Three different atoms in a one-dimensional trap

Atoms A, B and C of masses 3, 1 and 2 move on a continuous line, each in a harmonic trap with ħ = ω = 1. Pairs repel by gδ(x − x′), with g(AB) = 10, g(AC) = 1 and g(BC) = 0.5. E is the third level of even parity of the internal motion, without the centre of mass's ½.

Bounds are rounded outwards (lower ones down, upper ones up). Gaps come from the printed numbers.

In mass-scaled coordinates this is a plane oscillator, where a pair of reduced mass μ makes a δ line of strength γ = g√μ: 10√(3/4) = 8.6603 for AB, 1√(6/5) = 1.0954 for AC and 0.5√(2/3) = 0.40825 for BC. Each ordering fills a wedge of angle φ, with cos²φ = (3/4) × (6/5)/3² = 1/10 (71.57°) for BAC, cos²φ = (3/4) × (2/3)/1² = 1/2 (45.00°) for ABC and cos²φ = (6/5) × (2/3)/2² = 1/5 (63.43°) for ACB. Free levels are 1, 3, 3, 3, 5, 5, 5, 5, …, and hard cores on all three pairs give 1 + 180°/45.00° in ABC, so 3 ≤ E ≤ 5.

In the free states with (2, 0), (1, 1) and (0, 2) quanta along and across AB, √π V = 8.6603 × [[1, 0, 0], [0, 0, 0], [0, 0, 1/2]] + 1.0954 × [[83/200, −0.1485, 27/200], [−0.1485, 27/100, 0.3606], [27/200, 0.3606, 163/200]] + 0.40825 × [[3/8, −0.1768, 3/8], [−0.1768, 3/4, −0.1768], [3/8, −0.1768, 3/8]] ≈ [[9.268, −0.235, 0.301], [−0.235, 0.602, 0.323], [0.301, 0.323, 5.376]], with eigenvalues 0.573, 5.377 and 9.296, so first order estimates 3 + 5.377/√π = 6.034, beyond even the hard-core value.

Weinstein weakens each line by letting it act on only n Hermite modes. With G their free resolvent, each negative eigenvalue of 1/γ + G(ε) is a level lifted above ε. Take ε = 3.24 and the mode exp(−x²/2), which leaves 2.74 for the motion across. On one line G = Γ(−1.12)/2Γ(−0.62) = −1.0706. Between lines √π G = Σⱼ C(2j, j) 4⁻ʲ cos²ʲφ/(2j + 1 − ε):
AB and AC: −1/2.24 − (1/20)/0.24 + (3/800)/1.76 + (1/3200)/3.76 + 2.73×10⁻⁵/5.76 + …, so the whole series gives G = −0.3682
AB and BC: −1/2.24 − (1/4)/0.24 + (3/32)/1.76 + (5/128)/3.76 + (35/2048)/5.76 + …, so G = −0.8011
AC and BC: −1/2.24 − (1/10)/0.24 + (3/200)/1.76 + (1/400)/3.76 + (7/16000)/5.76 + …, so G = −0.4817.
On AB, AC and BC, 1/γ + G = [[0.1155 − 1.0706, −0.3682, −0.8011], [−0.3682, 0.9129 − 1.0706, −0.4817], [−0.8011, −0.4817, 2.4495 − 1.0706]], with eigenvalues −1.41, −0.025 and 1.70. Of four free levels under 3.24, two can stay, so E ≥ 3.24. At 3.29, [[−0.742, −0.342, −0.693], [−0.342, 0.055, −0.436], [−0.693, −0.436, 1.592]] lifts one of four, too few.

Rayleigh–Ritz with polynomials in each wedge's polar coordinates gives upper bounds. Gaps are relative to the shift from 3, about 1.05.
n | trial functions | lower | upper | gap | time
1 | hard cores | 3.24 | 5.00 | 168% | 0.11 s
2 | 19 | 4.03 | 4.15 | 11% | 0.13 s
4 | 61 | 4.04623 | 4.04637 | 0.013% | 0.15 s
8 | 127 | 4.046329 | 4.046340 | 0.0010% | 0.21 s
16 | 271 | 4.0463376 | 4.0463398 | 0.00021% | 0.43 s
32 | 433 | 4.04633914 | 4.04633978 | 6.1×10⁻⁵% | 1.1 s
So 4.04633914 ≤ E ≤ 4.04633978. Eight modes give 3.385 without AB (whose trial ⟨V⟩ is 0.126), 3.877 without AC (whose trial ⟨V⟩ is 0.097) and 3.978 without BC (whose trial ⟨V⟩ is 0.068).

The same methods enclose the other low levels of this symmetry.
level | free | bounds (lower at n = 8) | all cores hard
lowest | 1 | [2.3948, 2.3960] | 1 + 180°/71.57° ≈ 3.515 in BAC
second | 3 | [3.228371, 3.228382] | 1 + 180°/63.43° ≈ 3.838 in ACB
fourth | 3 | [4.2947, 4.2979] | 3 + 180°/71.57° ≈ 5.515 in BAC
fifth | 5 | [5.199660, 5.199676] | 3 + 180°/63.43° ≈ 5.838 in ACB
sixth | 5 | [5.294504, 5.294531] | 1 + 360°/71.57° ≈ 6.030 in BAC

Scaling all couplings:
g(AB), g(AC), g(BC) | lower at n = 16 | upper
1, 0.1, 0.05 | 3.2797716 | 3.2797814
5, 0.5, 0.25 | 3.833651 | 3.833675
20, 2, 1 | 4.2475398 | 4.2475420
100, 10, 5 | 4.6973643 | 4.6973667